Limits on short-range order in an alloy on the hcp lattice

The infinite hcp lattice consists of the integer points (x, y, z) with x − y ≡ 0 mod 3 for even z and x − y ≡ 1 mod 3 for odd z, with metric R² = x² + xy + y² + 2z². A fraction θ of the sites hold solute atoms (n = 1), and the rest host atoms (n = 0). Each symmetry class of pairs has a mean P = ⟨nᵢnⱼ⟩ and a Warren–Cowley parameter α = (P − θ²)/(θ − θ²).

class | R² | example | pairs per site
1 | 3 | (0,0,0) to (1,1,0), Δz = 0 | 3
1′ | 3 | (0,0,0) to (1,0,1), Δz = ±1 | 3
4 | 9 | (0,0,0) to (2,1,1), Δz = ±1 | 6

Bound α₄ from both sides, over all arrangements with (θ, α₁, α₁′) = (1/2, 0.25, −0.3), (1/2, −0.15, −0.4), (1/5, 0.5, 0.75), (1/3, −0.4, 0), (1/3, 0.4, 0.05), (1/6, −0.1, −0.1), (1/6, −0.2, 0.15), (1/2, −0.05, 0.4) or (1/3, −0.3, −0.2).

An inequality that holds in every state of a small cluster can be averaged over all the cluster's symmetry images. That makes it a linear constraint on the moments (θ, P₁, P₁′, P₄) in any configuration, periodic or not. Below, a, b, c, … are the values on a cluster's sites, in order, and brackets give the classes of their pairs. Coexisting domains of periodic structures attain any weighted mean of their moments.

For (1/2, 0.25, −0.3), P = (1 + α)/4.
On the equilateral triangle a (0,0,0), b (1,1,0), c (−1,2,0) [all pairs in class 1], the integer N = a+b+c has ⟨N⟩ = 3θ and ⟨N²⟩ = 3θ + 6P₁, so (N−1)(N−2) ≥ 0 gives L₁ = 1 − 3θ + 3P₁ ≥ 0.
P₁ = (3θ + L₁ − 1)/3 ≥ 1/6, so α₁ ≥ −1/3. Let I be solute atoms only where x + y ≡ 0 mod 2 (4-site cell, B19 order), with moments (1/2, 1/6, 1/6, 1/6). Pure I attains it.
On (0,0,0), (1,1,0) [in class 1], L₂ = ⟨a(1−b)⟩ = θ − P₁ ≥ 0.
P₁ = θ − L₂ ≤ 1/2, so α₁ ≤ 1. Let II be the pure host, with moments (0, 0, 0, 0). Let III be the pure solute, with moments (1, 1, 1, 1). The mixture (1/2) II + (1/2) III attains it.

Now fix α₁ = 0.25, so that P₁ = 5/16.
On the equilateral triangle a (0,0,0), b (1,1,0), c (1,0,1) [ab in class 1; ac, bc in 1′], (a+b+c−1)(a+b+c−2) ≥ 0 gives L₃ = 1 − 3θ + P₁ + 2P₁′ ≥ 0.
P₁′ = (3θ + L₃ − 1 − P₁)/2 ≥ 3/32, so α₁′ ≥ −5/8. Let IV be solute atoms only where z ≡ 0 mod 2 (2-site cell, space group P-6m2), with moments (1/2, 1/2, 0, 0). The mixture (9/16) I + (7/16) IV attains it.
On the sites of L₃, (a+b−c)(a+b−c−1) ≥ 0 gives L₄ = θ + P₁ − 2P₁′ ≥ 0.
P₁′ = (θ + P₁ − L₄)/2 ≤ 13/32, so α₁′ ≤ 5/8. Let V be solute atoms only where x + y + z ≡ 0 mod 2 (4-site cell, space group Pmmn), with moments (1/2, 1/6, 1/3, 1/3). The mixture (7/32) II + (9/16) V + (7/32) III attains it.

Now fix α₁′ = −0.3, so that P₁ = 5/16 and P₁′ = 7/40.
On (0,0,0), (−1,2,0), (2,1,1) [ab in 1; ac, bc in 4], (a+b+c−1)(a+b+c−2) ≥ 0 gives L₅ = 1 − 3θ + P₁ + 2P₄ ≥ 0.
P₄ = (3θ + L₅ − 1 − P₁)/2 ≥ 3/32, so α₄ ≥ −5/8. Let VI be solute atoms only where 2x − 4y + 7z ≡ 0, 1, 2, 3, 6, 11 mod 14 (14-site cell, space group P6₃/m), with moments (3/7, 1/7, 2/7, 1/14). Let VII be host atoms only where 2x − 4y + 7z ≡ 0, 1, 2, 3, 6, 11 mod 14 (14-site cell, space group P6₃/m), with moments (4/7, 2/7, 3/7, 3/14). The mixture (91/480) VI + (19/80) I + (23/60) IV + (91/480) VII attains it.
On (0,0,0), (1,1,0), (0,−1,1) [ab in 1; ac in 1′; bc in 4], (a−b+c)(a−b+c−1) ≥ 0 gives L₆ = θ − P₁ + P₁′ − P₄ ≥ 0.
P₄ = θ − P₁ + P₁′ − L₆ ≤ 29/80, so α₄ ≤ 9/20. Let VIII be solute atoms only where x − y ≡ 0, 4 mod 9 (6-site cell, space group Cmcm), with moments (1/3, 1/9, 0, 2/9). Let IX be host atoms only where x − y ≡ 0, 4 mod 9 (6-site cell, space group Cmcm), with moments (2/3, 4/9, 1/3, 5/9). The mixture (21/40) VIII + (7/80) IV + (51/160) IX + (11/160) III attains it. These bounds on α₄ span 54% of a lone pair's range, −1 to 1.

For (1/2, −0.15, −0.4), P = (1 + α)/4, so P₁ = 17/80 and P₁′ = 3/20.
P₄ = (3θ + L₅ − 1 − P₁)/2 ≥ 23/160, so α₄ ≥ −17/40. The mixture (7/480) VI + (67/80) I + (2/15) IV + (7/480) VII attains it.
On the sites of L₅, (a+b−c)(a+b−c−1) ≥ 0 gives L₇ = θ + P₁ − 2P₄ ≥ 0.
P₄ = (θ + P₁ − L₇)/2 ≤ 57/160, so α₄ ≤ 17/40. Let X be solute atoms only where y + 2z ≡ 0, 1 mod 4 (8-site cell, space group Pnma), with moments (1/2, 1/6, 1/6, 1/3). Let XI be solute atoms only where 2x − 4y + 7z ≡ 0, 1, 3, 7, 8, 10, 13 mod 14 (14-site cell, space group P-6), with moments (1/2, 3/14, 1/7, 5/14). The mixture (9/160) VIII + (3/16) X + (7/10) XI + (9/160) IX attains it. These bounds on α₄ span 43% of a lone pair's range, −1 to 1.

For (1/5, 0.5, 0.75), P = (1 + 4α)/25, so P₁ = 3/25 and P₁′ = 4/25.
On the sites of L₆, (b+c−a)(b+c−a−1) ≥ 0 gives L₈ = θ − P₁ − P₁′ + P₄ ≥ 0.
P₄ = P₁ + P₁′ + L₈ − θ ≥ 2/25, so α₄ ≥ 1/4. Let XII be solute atoms only at (2,−1,0), (0,0,0), (4,1,0), (0,−1,1), (1,0,1), (5,1,1), with periods (0,0,2), (3,3,0), (−3,6,0) (18-site cell, space group P6₃/mmc), with moments (1/3, 1/9, 2/9, 0). The mixture (14/25) II + (9/25) XII + (2/25) III attains it.
P₄ = (θ + P₁ − L₇)/2 ≤ 4/25, so α₄ ≤ 3/4. The mixture (17/25) II + (6/25) V + (2/25) III attains it. These bounds on α₄ span 40% of a lone pair's range, −1/4 to 1. They rule out α₄ = 0.

For (1/3, −0.4, 0), P = (1 + 2α)/9, so P₁ = 1/45 and P₁′ = 1/9.
On the tetrahedron a (0,0,0), b (1,1,0), c (−1,2,0), d (0,−1,1) [ab, ac, bc in 1; ad in 1′; bd, cd in 4], N = a+b+c+d has ⟨N⟩ = 4θ and ⟨N²⟩ = 4θ + 6P₁ + 2P₁′ + 4P₄, so (N−1)(N−2) ≥ 0 gives L₉ = 1 − 4θ + 3P₁ + P₁′ + 2P₄ ≥ 0.
P₄ = (4θ + L₉ − 1 − 3P₁ − P₁′)/2 ≥ 7/90, so α₄ ≥ −3/20. Let XIII be solute atoms only at (0,0,0), (0,2,1), with periods (0,0,2), (2,2,0), (−2,4,0) (8-site cell, D0₁₉ order), with moments (1/4, 0, 0, 0). Let XIV be solute atoms only where x ≡ 0 mod 3 (6-site cell, space group Cmcm), with moments (1/3, 0, 1/9, 1/9). Let XV be solute atoms only at (1,−2,0), (0,0,0), (3,0,0), (0,3,0), (1,4,0), (1,7,0), (0,−1,1), (1,0,1), (4,0,1), (7,0,1), (1,3,1), (1,6,1), with periods (0,0,2), (4,4,0), (−4,8,0) (32-site cell, space group P-62c), with moments (3/8, 1/16, 3/16, 1/16). The mixture (1/5) XIII + (1/2) XIV + (4/15) XV + (1/30) I attains it.
On the sites of L₉, N = a+b+c−d has ⟨N⟩ = 2θ and ⟨N²⟩ = 4θ + 6P₁ − 2P₁′ − 4P₄, so N(N−1) ≥ 0 gives L₁₀ = θ + 3P₁ − P₁′ − 2P₄ ≥ 0.
P₄ = (θ + 3P₁ − P₁′ − L₁₀)/2 ≤ 13/90, so α₄ ≤ 3/20. Let XVI be solute atoms only where 4x − y ≡ 0, 1, 7, 12 mod 18 (12-site cell, space group P2₁/m), with moments (1/3, 1/18, 1/9, 7/36). The mixture (3/5) XIV + (2/5) XVI attains it. These bounds on α₄ span 20% of a lone pair's range, −1/2 to 1.

For (1/3, 0.4, 0.05), P = (1 + 2α)/9, so P₁ = 1/5 and P₁′ = 11/90.
Trivially P₄ ≥ 0, so α₄ ≥ −1/2. The mixture (23/180) II + (2/45) XIII + (11/20) XII + (5/18) IV attains it.
P₄ = θ − P₁ + P₁′ − L₆ ≤ 23/90, so α₄ ≤ 13/20. The mixture (23/90) II + (3/5) VIII + (1/45) IV + (11/90) III attains it. These bounds on α₄ span 77% of a lone pair's range, −1/2 to 1.

For (1/6, −0.1, −0.1), P = (1 + 5α)/36, so P₁ = 1/72 and P₁′ = 1/72.
Trivially P₄ ≥ 0, so α₄ ≥ −1/5. The mixture (53/144) II + (5/9) XIII + (1/16) XII + (1/72) IV attains it.
P₄ = (θ + P₁ − L₇)/2 ≤ 13/144, so α₄ ≤ 9/20. Let XVII be solute atoms only where 4x − y ≡ 0, 7 mod 18 (12-site cell, space group P2₁/m), with moments (1/6, 0, 0, 1/12). The mixture (5/72) II + (11/12) XVII + (1/72) III attains it. These bounds on α₄ span 54% of a lone pair's range, −1/5 to 1.

For (1/6, −0.2, 0.15), P = (1 + 5α)/36, so P₁ = 0 and P₁′ = 7/144.
Trivially P₄ ≥ 0, so α₄ ≥ −1/5. Let XVIII be solute atoms only where y ≡ 0 mod 4 (8-site cell, space group Pmma), with moments (1/4, 0, 1/12, 0). The mixture (1/3) II + (1/12) XIII + (7/12) XVIII attains it.
P₄ = (θ + 3P₁ − P₁′ − L₁₀)/2 ≤ 17/288, so α₄ ≤ 9/40. The mixture (7/16) II + (1/8) XVII + (7/16) XIV attains it. These bounds on α₄ span 35% of a lone pair's range, −1/5 to 1.

For (1/2, −0.05, 0.4), P = (1 + α)/4, so P₁ = 19/80 and P₁′ = 7/20.
On a (2,−1,0), b (0,0,0), c (3,0,0), d (−1,2,0), e (2,2,0), f (0,3,0), g (3,−1,1), k (1,0,1), l (−1,1,1), m (2,1,1), o (0,2,1), p (1,3,1), add these lines, whose means follow the arrows:
  3(k + m + o) − 2(a + b + c + d + e + f) → −3θ
  3(ac + bd + ef) + ab + ce + df − 3(km + ko + mo) → 3P₁
  −(ag + bl + cg + dl + ep + fp) − 3(ak + bk + cm + do + em + fo) → −24P₁′
  3(ao + bm + co + dm + ek + fk) + al + bg + cp + dp + eg + fl → 24P₄
Over 2¹² states the least sum is −6, so L₁₁ = 2 − θ + P₁ − 8P₁′ + 8P₄ ≥ 0.
P₄ = (θ + 8P₁′ + L₁₁ − 2 − P₁)/8 ≥ 17/128, so α₄ ≥ −15/32. Let XIX be solute atoms only where x − y ≡ 0, 1, 7 mod 9 (6-site cell, space group Amm2), with moments (1/2, 5/18, 1/3, 1/9). Let XX be host atoms only at (2,−1,0), (0,0,0), (4,1,0), (0,−1,1), (1,0,1), (5,1,1), with periods (0,0,2), (3,3,0), (−3,6,0) (18-site cell, space group P6₃/mmc), with moments (2/3, 4/9, 5/9, 1/3). The mixture (7/20) VI + (27/80) XIX + (91/320) VII + (9/320) XX attains it.
P₄ = (θ + P₁ − L₇)/2 ≤ 59/160, so α₄ ≤ 19/40. The mixture (5/64) II + (27/320) VIII + (117/160) V + (17/160) III attains it. These bounds on α₄ span 47% of a lone pair's range, −1 to 1.

For (1/3, −0.3, −0.2), P = (1 + 2α)/9, so P₁ = 2/45 and P₁′ = 1/15.
P₄ = (4θ + L₉ − 1 − 3P₁ − P₁′)/2 ≥ 1/15, so α₄ ≥ −1/5. The mixture (8/15) XIII + (1/5) XIV + (4/15) I attains it.
On a (2,−1,0), b (0,0,0), c (3,0,0), d (1,1,0), e (−1,2,0), f (2,2,0), g (0,3,0), k (3,−1,1), l (1,0,1), m (−1,1,1), o (2,1,1), p (0,2,1), r (1,3,1), add:
  −(l + o + p) − 3d → −6θ
  ab + ac + ad + bd + be + cd + cf + de + df + dg + eg + fg + kl + ko + lm + lo + lp + mp + op + or + pr → 21P₁
  dl + do + dp → 3P₁′
  −(am + ap + bk + bo + cp + cr + eo + er + fk + fl + gl + gm) → −12P₄
Over 2¹³ states the least sum is −3, so L₁₂ = 1 − 2θ + 7P₁ + P₁′ − 4P₄ ≥ 0.
P₄ = (1 − 2θ + 7P₁ + P₁′ − L₁₂)/4 ≤ 8/45, so α₄ ≤ 3/10. Let XXI be solute atoms only where 4x − y ≡ 0, 3, 7, 10 mod 18 (12-site cell, space group P2₁/m), with moments (1/3, 1/18, 1/18, 7/36). The mixture (1/5) XIV + (4/5) XXI attains it. These bounds on α₄ span 33% of a lone pair's range, −1/2 to 1.

The searches whose results were kept took 1 s.